Contact forces on a line: energy bounds for AAABBB with masses 3 : 1

Particles on a continuous line, at zero total momentum, have H = Σpᵢ²/2mᵢ − Σgᵢⱼ δ(xᵢ − xⱼ), with ħ = 1, masses m_A = 3 and m_B = 1, and couplings g_AA = −1, g_AB = 4 and g_BB = 0. Like particles are bosons. Bound the bottom E of the spectrum of AAABBB, and test its stability.

Bounds given as decimals are rounded outwards (lower ones down, upper ones up), and decimal values of ε down. Percentages come from the printed numbers.

Pairs. If the kinetic energy is shared out as Σaᵢⱼpᵢⱼ², with pᵢⱼ conjugate to xᵢ − xⱼ, each attractive pair contributes at least −g²/4a. With μ the reduced mass, the naive a = 1/(10μ) drops the pairs' overall motion, and Hall and Post's a = (mᵢ + mⱼ)/(2μΣm) does not. Their optimized version also mixes spectators' momenta into each pᵢⱼ (particles are numbered alphabetically). Percentages are gaps to the best upper bound, relative to its size.
The attractive pairs AB get a = 2/15 and E ≥ 9 × (−30) = −270 (269%), or a = 2/9 and E ≥ 9 × (−18) = −162 (121%). With p₁₄ = (p₁ − p₄)/2 + (24/241)(p₂ + p₃) + (95/482)(p₅ + p₆), the shares can be a = 0.34293, rounded down, and E ≥ −104.98 (43%).

Orderings. Cut space into the orderings of the particles, and split each contact's g into shares y and y′ for the two orderings that meet there. In one ordering, give the particles numbers u that step up by y from left to right. Completing the squares |∂ᵢΨ + 2mᵢuᵢΨ|², with Σmu shifted to 0, absorbs those shares and leaves the energy ε = −2[Σmu² − (Σmu)²/Σm], so E ≥ min ε. One choice is y = g/2. Another is Barta's, 2mᵢuᵢ = −∂ᵢ ln ψ for ψ = exp(−Σκᵢⱼ|xᵢ − xⱼ|) with κ = μg, and then ε is ψ's local energy. Mirror images are counted together.
Here κ = −3/2 (AA), 3 (AB) and 0 (BB).
ordering | ε for y = g/2 | 2mu from ψ | its ε
AAABBB | −105/8 | −6, −9, −12, 9, 9, 9 | −165
AABABB | −2963/24 | −6, −9, 3, −6, 9, 9 | −111
AABBAB | −2243/24 | −6, −9, 3, 3, 0, 9 | −69
AABBBA | −465/8 | −6, −9, 3, 3, 3, 6 | −39
ABAABB | −2123/24 | −6, −3, −3, −6, 9, 9 | −99
ABABAB | −274 | −6, −3, −3, 3, 0, 9 | −57
ABABBA | −646/3 | −6, −3, −3, 3, 3, 6 | −27
ABBAAB | −226/3 | −6, −3, −3, 3, 0, 9 | −57
BAAABB | −129/8 | −9, 0, −3, −6, 9, 9 | −129
BAABAB | −346/3 | −9, 0, −3, 3, 0, 9 | −87
Halving is limited by ABABAB, where u = (0, 2, 4, 6, 8, 10) and E ≥ −2[380 − 54²/12] = −274 (274%). Barta's choice is limited by AAABBB, and gives E ≥ −165 (125%).

Best shares. Maximizing min ε, with y + y′ ≥ g at each contact, is a convex problem, whose solution is rounded here. The last column compares its multipliers with the orderings' probabilities in the best one-term trial state, each rounded so that they add up to 1.
ordering | y | ε | probability
AAABBB | −0.5, −0.5, 4.57, 0, 0 | −77.55 | 0.076 / 0.042
AABABB | −0.5, 2.28, −0.57, 3.56, 0 | −77.49 | 0.092 / 0.065
AABBAB | −0.5, 2.72, 0, 0.44, 2.72 | −77.28 | 0.084 / 0.086
AABBBA | −0.5, 3.07, 0, 0, 1.28 | −77.50 | 0.048 / 0.070
ABAABB | 0.21, 1.72, −0.5, 3.98, 0 | −77.51 | 0.111 / 0.097
ABABAB | 0.41, 1.28, 1.52, 0.02, 3 | −77.37 | 0.105 / 0.129
ABABBA | 0.64, 0.93, 2, 0, 1 | −77.50 | 0.061 / 0.105
ABBAAB | 0.82, 0, 2.48, −0.5, 3.36 | −77.43 | 0.101 / 0.129
BAAABB | 3.79, −0.5, −0.5, 4.23, 0 | −77.41 | 0.160 / 0.119
BAABAB | 3.59, −0.5, 2, −0.23, 3.18 | −77.43 | 0.162 / 0.158
So E ≥ −77.55, and with six decimals in y, E ≥ −77.44 (5.7%, 0.1 s).

Upper bounds. The state exp(−Σ c × gap between neighbours) is continuous if each rate c depends only on the two groups that the gap separates, and an ordering then has weight Π1/c, as does its mirror image.
Barta's ψ has c = 6 (A|AABBB), 9 (B|AAABB), 15 (AA|ABBB), 9 (AB|AABB), 18 (BB|AAAB), 27 (AAA|BBB) and 12 (AAB|ABB), and the weighted mean of its ε gives E ≤ −63. Rates (9.8, 8, 18, 12, 16, 23, 15) give −72.20, and a sum of six such terms gives −73.27 (2.4 s).

Result. The same method bounds the fragments, whose energies are the break-up thresholds. For the whole cluster, −77.44 ≤ E ≤ −73.27. The thresholds obey E(AAABB) ≥ −46.66, E(AABBB) ≥ −46.23, E(AABB) + E(AB) ≥ −34.87 and E(ABB) + E(AAB) ≥ −25.44, and the rest are no lower than the last, so AAABBB is stable by at least 26.